Bounds on ground-state correlations in the pair-hopping model on the zigzag ladder at n = 1/2

Spin-½ electrons move on an infinite one-dimensional lattice. The bonds are of two types:
  α (first neighbours): j–(j+1), with t = 1
  β (second neighbours): j–(j+2), with t = −1
Each site has four bonds.

  H = Σ_bonds [−t T_ij − W P_ij] + Σ_sites U d_i,

with T_ij = Σ_σ (c†_iσ c_jσ + h.c.), n_i = n_i↑ + n_i↓, d_i = n_i↑ n_i↓ and P_ij = c†_i↑ c†_i↓ c_j↓ c_j↑ + h.c. Here W = 1 and U = −2. There are n = 1/2 electrons per site, and e is the ground-state energy per site. What can be proved about ⟨d_0⟩ and ⟨S_0·S_2⟩, with S_i the spin at i, and about other local means, in any ground state averaged over the translations and point symmetries of H?

Bounds and proved ranges are rounded outwards (lower ends down, upper ends up), and a tiny safety margin can shift even round values. Percentages and ratios come from the printed numbers.

Averaging also over spin rotations changes none of the means bounded here. The state's expectation values (moments) have the given density, and obey four more kinds of constraint. Minimizing and maximizing a mean over all symmetric moments that do so is a semidefinite program, whose dual certifies the range.

Positivity: ⟨O†O⟩ ≥ 0 for every O on one bond, and for all linear combinations of the following. Operators are taken from windows: those of radius 0 and 1, counted in bonds, around the sites 0 1 2 3 hold 4 and 8 sites. The largest supplies c_i; b_i. That of radius 0 supplies S_i; {n_i, n_i²}; c_i c_i; c†_i c_j; c_i c_j; ñ_i c_j; S_i c_j; c†_i c_j c_j; S_i S_j; c†_i c_j c_k; S_i c_l. Here a pair i, j is a bond; a triple i, j, k is any three connected sites; l is two bonds from i; ñ_i = n_i − 1; b_iσ = (2n_i,−σ − 1)c_iσ. Adjoints and all spin components are included. Positivity is also imposed for all O on the sites 0 1 2, 0 1 3 and 0 2 4. These involve 362 moments and give e ≥ −1.883.

Energy: a ground state lies below every trial state. Uncorrelated sites, filled at random so as to minimize just the on-site terms, have energy −0.5. A BCS state (on-site pair amplitudes up to 0.37) gives e ≤ −1.647. Matrix-product states of bond dimension 16, 40 and 100 give e ≤ −1.718, −1.732 and −1.734. So the moments' energy is held below −1.734.

Stationarity: ⟨[H, O]⟩ = 0 for every number-conserving O. A search among O of low degree gave two independent equations with no new moments, raising the bound to −1.882.

Stability: the state is a ground state of H − μN for some chemical potential μ, so ⟨O†[H − μN, O]⟩ ≥ 0. This is imposed for linear combinations of one-site operators from the window of radius 0. Since μ is unknown, they have to conserve N. For Hermitian O it is the sum rule ⟨[O, [H, O]]⟩ ≥ 0, and with X_ij = Σ_σ (c†_iσ c_jσ + h.c.) n_i,−σ:
  O = n_0 gives 2⟨T_01⟩ + 8⟨P_01⟩ − 2⟨T_02⟩ + 8⟨P_02⟩ ≥ 0;
  O = d_0 gives 2⟨P_01⟩ + 2⟨X_01⟩ + 2⟨P_02⟩ − 2⟨X_02⟩ ≥ 0;
  O = Sᶻ_0 gives 0.5⟨T_01⟩ − 0.5⟨T_02⟩ ≥ 0.

The table has the proved ranges as constraints are added, and then as some are weakened again.
constraints | ⟨d_0⟩ | ⟨S_0·S_2⟩ | seconds
single bonds and energy | 0.000 to 0.250 | −0.339 to 0.070 | <0.1
positivity and energy | 0.139 to 0.244 | −0.077 to 0.009 | 2
+ stationarity | 0.150 to 0.226 | −0.064 to 0.001 | 2
+ stability | 0.150 to 0.226 | −0.064 to 0.001 | 2
all four, with the mean-field ceiling −1.647 | 0.129 to 0.229 | −0.078 to 0.010 | 2
no energy ceiling | 0.000 to 0.251 | −0.227 to 0.126 | 1
no energy ceiling and no stability | 0.000 to 0.251 | −0.229 to 0.126 | 1
For ⟨d_0⟩, stationarity narrows the range by 28%. With no ceiling it is 3.3 times as wide. For ⟨S_0·S_2⟩, stationarity narrows the range by 24%. With no ceiling it is 5.4 times as wide.

With all constraints, the proved ranges are these, beside uncertified values.
mean | bonds apart | proved range | best trial state | mean field
⟨d_0⟩ | 0 | 0.150 to 0.226 | 0.207 | 0.202
⟨T_01⟩ | 1 | 0.096 to 0.400 | 0.259 | 0.259
⟨T_02⟩ | 1 | −0.691 to −0.182 | −0.391 | −0.400
⟨T_03⟩ | 2 | −0.634 to 0.230 | −0.183 | −0.184
⟨S_0·S_2⟩ | 1 | −0.064 to 0.001 | −0.018 | −0.021
⟨S_0·S_1⟩ | 1 | −0.042 to 0.008 | −0.011 | −0.012
⟨S_0·S_3⟩ | 2 | −0.075 to 0.023 | −0.003 | −0.003
⟨n_0 n_2⟩ | 1 | 0.013 to 0.265 | 0.148 | 0.237
⟨n_0 n_1⟩ | 1 | 0.008 to 0.279 | 0.142 | 0.249
⟨n_0 n_3⟩ | 2 | 0.000 to 0.466 | 0.209 | 0.246
⟨P_01⟩ | 1 | 0.190 to 0.436 | 0.342 | 0.287
⟨P_02⟩ | 1 | 0.246 to 0.441 | 0.329 | 0.298
⟨P_03⟩ | 2 | 0.104 to 0.447 | 0.277 | 0.282

The sign of the spin correlation is left open for ⟨S_0·S_2⟩, ⟨S_0·S_1⟩ and ⟨S_0·S_3⟩. The ranges exclude none of the mean-field values. The energy itself is known to 12% of the 1.234 gained over the uncorrelated sites: −1.882 ≤ e ≤ −1.734.